Quantum free energy of scalar vibrations on the prismatic pentagonal lattice with two types of bond at T = 1/10

The infinite prismatic pentagonal lattice has sites A, B and C in each cell (r₁,r₂). With a bare letter meaning cell 0, the bonds of type 1 are the translates of A–B, A–B(−1,0) and C–C(1,0); those of type 2 are the translates of A–C(0,−1) and B–C. Each site has one displacement u, with mass 4 on A, B and 1 on C. Bonds have energy ½κ(u − u′)², with κ = 2 on type 1 and 1 on type 2. With ħ and Boltzmann's constant 1, bound W, the excess of the quantum over the classical free energy per mode.

Bounds are rounded outwards (lower ones down, upper ones up), and the gaps between them come from the printed numbers.

W is the mean of g = T ln(sinh y/y), y = 5√x, over the eigenvalues x = ω² of D, the matrix of force constants with each row divided by the mass of its site. As a sum of T ln(1 + x/ν²) over Matsubara frequencies ν, g(x) has derivatives of alternating sign. The absolute entries of D map the site weights (1, 1, 4) to (13/4, 13/4, 42), at most 21/2 times as much, so x ≤ 21/2.

Each of the two sites A and B has two springs of 2 to mass 4 and one spring of 1 to mass 1, so Dᵢᵢ = 5/4 and (D²)ᵢᵢ = (5/4)² + 2×1/4 + 1/4 = 37/16.
Site C has two springs of 2 to mass 1 and two springs of 1 to mass 4, so Dᵢᵢ = 6 and (D²)ᵢᵢ = 6² + 2×4 + 2×1/4 = 89/2.

For k = 0, 1, …, the moments mₖ = ⟨xᵏ⟩ begin 1, 17/6, 131/8, 12113/96, 415057/384, 4958019/512, 181938227/2048. The means of (21/2 − x)xᵏ begin 23/3, 107/8, 4393/96, 93689/384, 852779/512, 26298571/2048.

A Gauss, Radau or Lobatto rule replaces the spectrum by a few weighted nodes with the same moments up to order K, fixing none, one or both ends of x's range as nodes. The others are the roots of a polynomial that is orthogonal under the weight which vanishes at those ends. The rule integrates a Hermite interpolant of g, whose remainder has one sign, so rules with a node at 0 give lower bounds and the others upper bounds.
K = 1: Lobatto gives (46/63) g(0) + (17/63) g(21/2), so W ≥ 0.343.
   Gauss gives g(17/6), so W ≤ 0.560.
K = 2: Radau gives (601/1179) g(0) + (578/1179) g(393/68), so W ≥ 0.433.
   Radau gives 0.8756 g(321/184) + (601/4833) g(21/2) ≈ 0.3523 + 0.1582, so W ≤ 0.511.
K = 3: Lobatto gives 0.3578 g(0) + 0.5523 g(3.421) + 0.08989 g(21/2) ≈ 0 + 0.350 + 0.114, so W ≥ 0.464.
   Gauss, from the roots of 2404x² − 22977x + 25736, gives 0.7793 g(1.296) + 0.2207 g(8.262) ≈ 0.2540 + 0.2431, so W ≤ 0.498.
K = 4: Radau, from the roots of 102944x² − 1147780x + 2049079, gives 0.2356 g(0) + 0.5958 g(2.232) + 0.1686 g(8.917) ≈ 0 + 0.284 + 0.194, so W ≥ 0.478.
   Radau, from the roots of 396148x² − 2899541x + 2693930, gives 0.71136 g(1.0920) + 0.22801 g(6.2273) + 0.06063 g(21/2) ≈ 0.20475 + 0.21114 + 0.07714, so W ≤ 0.494.
K = 5: Lobatto, from the roots of 4310288x² − 40965040x + 61528643, gives 0.1874 g(0) + 0.605748 g(1.86987) + 0.1645427 g(7.634149) + 0.0423354 g(21/2) ≈ 0 + 0.255725 + 0.172705 + 0.053866, so W ≥ 0.4822.
   Gauss, from the roots of 23171696x³ − 324752120x² + 1095847711x − 710822900, gives 0.59196 g(0.84959) + 0.270165 g(3.89480) + 0.137873 g(9.27065) ≈ 0.14133 + 0.18601 + 0.16280, so W ≤ 0.4902.

Gaps are relative to the last row's midpoint, W ≈ 0.487, and some odd K are skipped.
K | W ≥ | W ≤ | gap/W
6 | 0.4846 | 0.4890 | 0.90%
7 | 0.4855 | 0.4881 | 0.53%
8 | 0.4862 | 0.4877 | 0.31%
10 | 0.48683 | 0.48733 | 0.10%
12 | 0.48703 | 0.48722 | 0.039%
14 | 0.487100 | 0.487170 | 0.014%
16 | 0.487123 | 0.487151 | 0.0057%
18 | 0.487133 | 0.487145 | 0.0025%
20 | 0.4871368 | 0.4871413 | 0.00092%
These rules and 20 exact moments took 0.2 s. The Wigner–Kirkwood series begins with about 1.181 − 5.686 + 69.54 − 1117 ≈ −1052, with growing terms. Over a range of T, K = 8 gives:
T | W ≥ | W ≤
2/5 | 0.241482 | 0.241484
1/5 | 0.367784 | 0.367875
1/10 | 0.4862 | 0.4877
1/20 | 0.5763 | 0.5811
1/40 | 0.6368 | 0.6451

Doubling the mass of every A changes the moments to 1, 21/8, 1007/64, 63407/512, 4373579/4096, …, and K = 20 then gives 0.4480582 ≤ W′ ≤ 0.4480630. The reduced isotopic partition-function ratio r per A has ln r = 3(W − W′)/T, so 1.17221 ≤ ln r ≤ 1.17250, where Bigeleisen and Mayer's first-order formula gives 2.60.